A moment bootstrap for the spinless t–V model on a two-dimensional net with triangles, 10-rings and five sites per cell at n = 3/10

Spinless fermions move on an infinite two-dimensional lattice with sites A, B, C, D and E in each cell. Each cell's bonds, with the far end's cell offset in brackets, are of three types:
  α: A–C, B–E, C–E, A–B(0,1)
  β: A–D, D–E(1,0)
  γ: B–C, C–B(0,1)
Coordination numbers are 3 for A and E, 4 for B and C, and 2 for D.

  H = Σ_bonds [−t T_ij + V n_i n_j],

with T_ij = c†_i c_j + h.c. and n_i = c†_i c_i. Here t = 1 and V = −1. There are n = 3/10 fermions per site, or 3/2 per cell, and e is the ground-state energy per site. Which families of operators raise the lower bound on e most?

Bounds on e are rounded outwards (lower ones down, upper ones up). Gaps and percentages come from the rounded bounds.

For any operators O_a, the matrix ⟨O_a† O_b⟩ is positive semidefinite. The expectation values (moments) of a ground state averaged over the symmetries of H obey this. So the least energy of all symmetric moments that do, and that have the given density, is a lower bound, which a sum of squares certifies. Sites are named by position, so B10 is site B of cell (1,0). The equations of motion
  [c(A00), H] = −[c(C00) + c(D00) + c(B01)] − [n(C00) + n(D00) + n(B01)] c(A00),
  [c(B01), H] = −[c(A00) + c(C00) + c(C01) + c(E01)] − [n(A00) + n(C00) + n(C01) + n(E01)] c(B01),
  [c(D00), H] = −[c(A00) + c(E10)] − [n(A00) + n(E10)] c(D00)
suggest which O to try.

Positive density matrices on single bonds, kept throughout, give e ≥ −1.02427. At that optimum the amplitudes g = ⟨c†_i c_j⟩ around site B have Σg² = 2 × 0.473² + 2 × 0.334² ≈ 0.671, above Pauli's limit ⟨n⟩(1 − ⟨n⟩) = 0.473 × 0.527 ≈ 0.249. Operators are taken from windows: those of radius 0 to 4, counted in bonds, around the sites A00 C00 B01 hold 3, 8, 15, 25 and 41 sites. Taking as O every c_i and c†_i in the largest window gives −0.84696. With windows of radius 0, 1, 2, 3 and 4 this bound is −0.99480, −0.86789, −0.85553, −0.84980 and −0.84696.

Upper bounds come from trial states. Uncorrelated sites, filled at random, have energy −0.144. A Hartree–Fock state with about equal densities on equivalent sites gives e ≤ −0.77363. Separate strips holding 15/16 of the bonds, in matrix-product states of bond dimension 50, give e ≤ −0.76309. A gap is the distance from a lower bound to −0.77363, relative to the energy −0.144 + 0.77363 = 0.62963 gained over the uncorrelated sites.

Each round now tries every remaining family and keeps the best. One-site operators fill the window of radius 3, and the others that of radius 2, which has 19 bonds. Here a pair i, j is a bond; a triple i, j, k is any three connected sites; l is two bonds from i; ñ_i = n_i − ½. Adjoints are included. The 6-site ρ is the density matrix of the sites A00 B00 C00 D00 E00 B01. A ground state also has ⟨[H, O]⟩ = 0, which is tried for number-conserving O of low degree whose equation needs no new moments. Trials above a size limit were skipped. Each entry is the rise of the rounded lower bound, in percent of the distance 0.07333 from −0.84696 to the upper bound, and 0 stands for anything under 0.05.
family | new moments at first | round 1 | round 2 | round 3
{n_i, c†_i c_j} | 245 | 39.7 | 0.4 | not tried
c_i c_j | 47 | 0 | 0 | 0
ñ_i c_j | 438 | 64.0 | kept | kept
ñ_i ñ_j | 47 | 0 | 0 | 0
c†_i c_j c_k | 1344 | 35.9 | not tried | not tried
c_i c_j c_k | 167 | 0 | 0.2 | 0
c†_i c_l | 140 | 0 | 0 | 0
c_i c_l | 81 | 0 | 0 | 0
ñ_i c_l | 631 | 0 | 7.9 | kept
6-site ρ | 403 | 57.7 | 4.1 | not tried
⟨[H, O]⟩ = 0 | 0 | no equations | 1.2 | 0.4
Once ñ_i c_j is in, the gain from ñ_i c_l grows from 0% to 7.9%. Once ñ_i c_j is in, the gain from ⟨[H, O]⟩ = 0 grows from 0% to 1.2%. Most of what 6-site ρ offered in round 1 is also supplied by ñ_i c_j. Most of what {n_i, c†_i c_j} offered in round 1 is also supplied by ñ_i c_j.

In the ladder each row adds to those above it. The last columns are some uncertified means at one optimum. Sums and limits use their unrounded values.
added | moments | largest matrix | seconds for this solve alone | lower bound | gap | T_ij on α | n_i n_j on α | T_ij on β | T_ij on γ | n_i n_j on γ | Σg² | Pauli's limit
bonds only | 9 | 2 | <0.1 | −1.02427 | 40% | 0.669 | 0.000 | 0.277 | 0.946 | 0.000 | 0.671 | 0.249
c_i | 114 | 41 | <0.1 | −0.84696 | 12% | 0.480 | 0.089 | 0.345 | 0.419 | 0.172 | 0.203 | 0.236
ñ_i c_j | 552 | 79 | 0.5 | −0.80000 | 4.2% | 0.454 | 0.078 | 0.365 | 0.414 | 0.123 | 0.189 | 0.234
ñ_i c_l | 1460 | 125 | 4 | −0.79422 | 3.3% | 0.459 | 0.072 | 0.361 | 0.415 | 0.116 | 0.191 | 0.235
⟨[H, O]⟩ = 0 | 1460 | 125 | 3 | −0.79390 | 3.2% | 0.461 | 0.072 | 0.360 | 0.413 | 0.116 | 0.191 | 0.235

From the bound −0.79390 after round 3, leaving out c_i costs 0.08622; ñ_i c_j costs 0.05306; ñ_i c_l costs 0.00525; ⟨[H, O]⟩ = 0 costs 0.00032.

The gap 0.02027 of the best bound splits among the terms of H by the difference of their uncertified means:
term | coefficient per site | mean in the bound | in the best trial state | part of the gap
T_ij on α bonds | −0.8 | 0.4605 | 0.4750 | −0.012
n_i n_j on α bonds | −0.8 | 0.0722 | 0.0531 | 0.015
T_ij on β bonds | −0.4 | 0.3595 | 0.3362 | 0.009
n_i n_j on β bonds | −0.4 | 0.0307 | 0.0182 | 0.005
T_ij on γ bonds | −0.4 | 0.4127 | 0.4214 | −0.003
n_i n_j on γ bonds | −0.4 | 0.1165 | 0.1024 | 0.006

Result: −0.79390 ≤ e ≤ −0.77363, a gap of 3.2%.